Error bounds on the C2–N5 spin correlation in the triaminocyclopropenyl cation

The triaminocyclopropenyl cation, C₃H₆N₃⁺, is the planar ring C(NH₂)–C(NH₂)–C(NH₂), numbered 1 to 3 in that order, with N4 on C1, N5 on C2 and N6 on C3. The ring atoms lie on a circle in the yz plane, with z pointing from its centre to C1 and numbers increasing from +z towards +y, and outside bonds are radial (120° angles within substituents). Its bonds, and their symmetric copies, are C1–C2 = 1.39, C1–N4 = 1.33 and N–H = 1.01 Å. Ĥ is the Coulomb Hamiltonian of 8 π electrons (36 more are frozen) in 6 orbitals: π₁² π₂² π₃² π₄² of Hartree–Fock (RHF) in cc-pVDZ, and the 2 virtual π combinations closest to the STO-3G space. Its rounded integrals define a finite-basis problem, not the continuum one. Energies are in mEh, with totals counted from E(RHF) = −280.214 Eh. The Fock levels are π₁ −786, π₂ −662, π₃ −662, π₄ −499, π₅ 117 and π₆ 117. Percentages are uncertified weights of vectors in excitations i → a of the RHF determinant (only the largest are listed).

ψ is the lowest of 57 ¹A₁ states (in C₂v), and A is the C2–N5 spin correlation, the scalar product of the π spins on the two atoms, averaged over its C₂v images. Operators are projected on these states. Atomic orbitals are the valence STO-3G functions, projected on the active orbitals and Löwdin-orthogonalized. Enclose ⟨A⟩ in ψ from the means E, a and standard deviations σ, Δ of Ĥ, A in trial states φ: the normalized Møller–Plesset wavefunctions through a given order. A sharp floor under the second level may be used. Bounds are rounded outwards. Widths are taken from the printed bounds; other table entries, intermediate steps and diagnostics use unrounded values.

As an exception, ratios quoted in the text come from the printed numbers. Bounds on sin θ and the margin after ± are rounded up, and the worst-case cos θ down.

On the ¹A₁ states, verified factorizations give A₋ = −0.75 ≤ A ≤ A₊ = 0.25. The determinant's Δ² = 0.168² is 27% π₂ → π₅, 15% π₁ π₂ → π₅ π₆ and 13% π₄ → π₆, and its σ² = 171² is 12% π₄² → π₅², 12% π₄² → π₆² and 12% π₁² → π₅². The second ¹A₁ level (86% π₄ → π₆), rounded down, is β = 336. A verified Cholesky factorization of Ĥ − β plus a rank-one term proves that only ψ lies below it (this step needs the whole matrix, and is not timed below).

Write ψ = φ cos θ + χ sin θ, with χ ⊥ φ. Any admixture of levels above β adds to the spread of φ's energy, so (Temple, Eckart) tan θ ≤ σ/(β − E), which for order 1 is 52.19/(336 + 23.9): at worst, sin θ = 0.1436 and cos θ = 0.9896. If B ⪰ 0 has mean b in φ, Cauchy–Schwarz gives ⟨B⟩ ≥ ⟨ψ|B|φ⟩²/b ≥ (b cos θ − Δ sin θ)²/b for a positive bracket (Weinhold). Here a = −0.098 and Δ = 0.1712. For B = A + 0.75 the bracket is 0.652×0.9896 − 0.1712×0.1436 = 0.621, so ⟨A⟩ ≥ −0.75 + 0.621²/0.652 ≈ −0.16. For B = 0.25 − A the bracket is 0.348×0.9896 − 0.1712×0.1436 = 0.320, so ⟨A⟩ ≤ 0.25 − 0.320²/0.348 ≈ −0.04. Without Δ, the bound a ± (A₊ − A₋) sin θ = −0.098 ± 0.144 is 2.4 times as wide.

The same steps for each trial state, with the milliseconds taken to find it, give:
φ | dimension | ms | E | σ | a | Δ | sin θ ≤ | lower | upper
RHF | 1 | <0.1 | 0.0 | 171 | −0.091 | 0.168 | 0.454 | −0.36 | 0.10
order 1 | 25 | 0.1 | −23.9 | 52.2 | −0.098 | 0.171 | 0.144 | −0.16 | −0.04
order 2 | 57 | 0.2 | −26.3 | 19.4 | −0.101 | 0.173 | 0.0535 | −0.122 | −0.082
order 3 | 57 | 0.3 | −26.6 | 8.17 | −0.103 | 0.174 | 0.0226 | −0.112 | −0.094
order 4 | 57 | 0.4 | −26.7 | 3.62 | −0.1036 | 0.174 | 0.00998 | −0.1072 | −0.1001
order 6 | 57 | 0.5 | −26.7 | 0.707 | −0.1042 | 0.174 | 0.00195 | −0.1049 | −0.1034
order 8 | 57 | 0.6 | −26.7 | 0.131 | −0.10427 | 0.174 | 0.000362 | −0.10440 | −0.10413

The RHF value, −0.091413, is first excluded by order 3, and order 8 proves that correlation in this space lowers ⟨A⟩ by 0.01271 to 0.01299. ⟨A⟩ is negative, as order 1 is the first to prove. The width at order 8 is 2.1% of 0.0129, the distance from RHF's −0.0914 to the uncertified true −0.1043.

Diagonalization (uncertified) gives E₀ = −26.70 and ⟨A⟩ = −0.104290, and locates the slack. For some of the trial states, the table compares the bound on sin θ that an exact E₀ would allow with the true value, and then shows what the error χ is made of and how much it changes ⟨A⟩:
φ | E − E₀ | Eckart's √((E − E₀)/(β − E₀)) | true sin θ | χ | unsigned cosine of χ and (A − a)φ | linear term, sin 2θ ⟨χ, Aφ⟩ | ⟨A⟩ − a
order 1 | 2.8 | 0.088 | 0.056 | 71% doubles | 0.34 | −0.0065 | −0.0067
order 2 | 0.39 | 0.033 | 0.021 | 60% doubles | 0.41 | −0.0030 | −0.0030
order 3 | 0.066 | 0.014 | 0.0086 | 51% doubles | 0.47 | −0.0014 | −0.0014
order 4 | 0.012 | 0.0059 | 0.0037 | 47% doubles | 0.50 | −0.00065 | −0.00065
order 6 | 0.00047 | 0.0012 | 0.00071 | 48% doubles | 0.54 | −0.00013 | −0.00013

At order 2, the bound on sin θ is 2.5 times the truth: it allows for an error only 363 above E₀, while the root-mean-square excitation is 919.

With order 8's sin θ ≤ 0.000362, the same quantity at some other places (* averaged over equivalent places) is bounded too:
place | range | RHF | a | Δ | lower | upper
C1–C2* | [−0.5, 0.125] | −0.1165 | −0.13703 | 0.204 | −0.13719 | −0.13688
C1–N5* | [−0.5, 0.125] | −0.0229 | −0.02678 | 0.135 | −0.02688 | −0.02668
N4–N5* | [−0.5, 0.125] | −0.0045 | −0.004388 | 0.0686 | −0.004438 | −0.004337

This proves the order C1–C2 < C2–N5 < C1–N5 < N4–N5.